Certified correlations of a spin-½ Heisenberg strip with one site, two triangles and one square per cell

Each site n ∈ ℤ has a spin Sₙ of length ½ (ħ = 1), and

H = Σₙ [0.75 Sₙ·Sₙ₊₁ + Sₙ·Sₙ₊₃ + Sₙ·Sₙ₊₄].

Bound the mean of O = Sₙ·Sₙ₊₂, averaged over n, in every ground state, and then other correlations.

Bounds are rounded outwards (lower ones down, upper ones up). Widths come from the printed bounds.

The spectrum of O runs from −0.75 to 0.25. A matrix-product state of bond dimension χ = 48 has energy at most U = −0.5328 per site. A ground state of H is a trial state for H + tΣₙO, so if that operator's energy is at least L(t), then t⟨O⟩ ≥ L(t) − U.

For t = 2, that operator is the sum of the translates of

K = 0.3 S₁·S₂ + 0.075 S₂·S₃ + 0.075 S₃·S₄ + 0.3 S₄·S₅ + 0.5 S₁·S₄ + 0.5 S₂·S₅ + S₁·S₅ + 0.8 S₁·S₃ + 0.4 S₂·S₄ + 0.8 S₃·S₅.

The sectors of K begin at −1.1493 for total spin ½, −0.623 for 3/2 and 1.1875 for 5/2. So ⟨O⟩ ≥ (−1.150 + 0.5328)/2 ≥ −0.309.

Averaged over translations, any state's density matrix on S₁…S₉ has equal marginals on its first and last eight spins. Minimizing the energy over all such matrices, at round values of t picked with hindsight from the optimization below, gives:

t | L(t) | ⟨O⟩
−1 | −0.657 | ≤ 0.125
−0.5 | −0.591 | ≤ 0.117
−0.2 | −0.5869 | ≤ 0.271
0.5 | −0.615 | ≥ −0.165
1 | −0.669 | ≥ −0.137
2 | −0.876 | ≥ −0.172

With t optimized for each side, and shown rounded, the interval closes as follows. Each row rests on separate certificates, which are not printed. Widths are fractions of the operator's spectral range.

cluster | L(0) | best t (lower, upper) | ⟨O⟩ | width | time
S₁…S₅ | −0.776 | 2.85, −3.5 | −0.285 to 0.243 | 53% | 0.04 s
S₁…S₆ | −0.763 | 3.33, −3.5 | −0.279 to 0.243 | 52% | 0.05 s
S₁…S₇ | −0.761 | 2.09, −1.4 | −0.200 to 0.164 | 36% | 0.07 s
S₁…S₈ | −0.761 | 1.547, −1.4 | −0.161 to 0.164 | 33% | 0.1 s
S₁…S₉ | −0.591 | 0.927, −0.69 | −0.136 to 0.105 | 24% | 0.4 s

Without any U, S₁…S₉ allows −0.468 to 0.25; with U = −0.281 (χ = 1), −0.297 to 0.25; with U = −0.348 (χ = 2), −0.264 to 0.25; with U = −0.441 (χ = 4), −0.212 to 0.215; with U = −0.457 (χ = 8), −0.201 to 0.200.

The same method bounds other means. The last two columns, from the density matrix that gives L(0) and from the trial state, are uncertified.

operator | spectral range | proved on S₁…S₉ | width | at L(0) | trial state
Sₙ·Sₙ₊₁ | 1 | −0.220 to 0.176 | 40% | 0.101 | 0.092
Sₙ·Sₙ₊₃ | 1 | −0.492 to 0.011 | 50% | −0.321 | −0.327
Sₙ·Sₙ₊₄ | 1 | −0.493 to −0.033 | 46% | −0.345 | −0.275
Sₙ·Sₙ₊₂ | 1 | −0.136 to 0.105 | 24% | −0.026 | −0.017
Sₙ·Sₙ₊₅ | 1 | −0.269 to 0.203 | 47% | −0.011 | −0.021
Sₙ·Sₙ₊₆ | 1 | −0.217 to 0.248 | 47% | 0.107 | 0.097
Sₙ·Sₙ₊₇ | 1 | −0.026 to 0.25 | 28% | 0.244 | 0.147

The signs of ⟨Sₙ·Sₙ₊₁⟩, ⟨Sₙ·Sₙ₊₃⟩, ⟨Sₙ·Sₙ₊₂⟩, ⟨Sₙ·Sₙ₊₅⟩, ⟨Sₙ·Sₙ₊₆⟩ and ⟨Sₙ·Sₙ₊₇⟩ stay open.